Ground state of 7 particles with the Coulomb repulsion 1/r on a ring torus

7 identical classical particles lie on the torus (ρ − 1.25)² + z² = 1 (ρ is the distance from the z axis). Each of the 21 pairs adds v = 1/r, with r the straight-line distance. Enclose the lowest energy E₀ over all configurations.

Bounds are rounded outwards (lower ones down, upper ones up). Gaps come from the printed bounds.

The tangent in r² at r = 3.44 gives v ≥ 0.43604 − 0.012283r² (rounded outwards). All points lie in a ball of squared radius 5.0625, so Σ_pairs r² ≤ 248.0625, and E₀ ≥ 6.10. A regular 7-gon at ρ = 2.25 has the distances 1.952, 3.518, 4.387. Unrounded, they give v = 0.51217, 0.28423, 0.22794, so E₀ ≤ 7.1704.

The best of 600 numerical descents (point group Cs), with its particles grouped by place on the meridian, and with distances and energies from the unrounded positions:
particles | ρ | z | azimuths φ (°) | nearest r | Σv within
3 | 2.08 to 2.15 | 0.43 to 0.55 | 53 153 252 | 2.04 to 2.06 | 0.85291
4 | 2.09 to 2.24 | −0.54 to −0.17 | 0 103 202 305 | 2.04 to 2.05 | 1.85552
Pairs between rows add 4.42743. The total, verified and rounded up, gives E₀ ≤ 7.1359.

Let K(x, x′) = Σ_m K_m(s, s′) cos m(φ − φ′), s being the place on the meridian. If each K_m is a positive semidefinite form in a few functions of s, then Σ_ij K, with i = j included, is a sum of squares. Subtracting it and sharing the one-body terms among the pairs gives E₀ ≥ 21 min [v − 2K(x, x′) + W(x) + W(x′)] with W = −K(x, x)/6. With functions adapted to the trial configuration above, a semidefinite program picks K at sampled positions, and the minimum is then bounded rigorously on small cells that cover all positions. Its dual, the relaxed optimum, is a pair distribution that no configuration need have. The table gives its (uncertified) particle count and mean z in zones cut midway between the rows above, omitting zones with under 0.01 and merging neighbours whose means nearly coincide. Gaps are relative to 7a|v′(a)| = 3.43, with a = 2.04 the median nearest distance.
functions for m = 0, 1, … | relaxed optimum | lower bound | gap | seconds
3 1 | 7 at ≈0 | 6.10 | 30% | 4.2
4 2 1 | 0.02 at 0.37, 6.98 at ≈0 | 6.727 | 12% | 4.5
6 3 2 2 1 | 3.52 at 0.38, 3.48 at −0.39 | 7.1130 | 0.67% | 4.7
8 5 4 3 2 2 1 | 3.5 at 0.48, 3.5 at −0.48 | 7.1268 | 0.27% | 8.4
10 9 7 5 4 3 3 2 1 1 | 3.5 at 0.47, 3.5 at −0.47 | 7.1285 | 0.22% | 7.6

A harmonic costs nothing on a thin ring where its own sum vanishes. On the trial's largest row, the unrounded angles give Σ_ij cos m(φ − φ′) = 0.23, 0.7, 3.93, 6.6, 0.5, 1.01, 15.27, 0.003, 0.86 for m = 1 to 9. Of the best kernel's gap of 0.0074 (with shares from unrounded values), 30% is the trial's Σ_ij K, led by m = 2 (20%), m = 0 (5%) and m = 1 (3%). Passing from sampled positions to whole cells loses 4%, and the rest is pairs above the minimum.

In all, 7.1285 ≤ E₀ ≤ 7.1359, a gap of 0.22% against the tangent's 30%.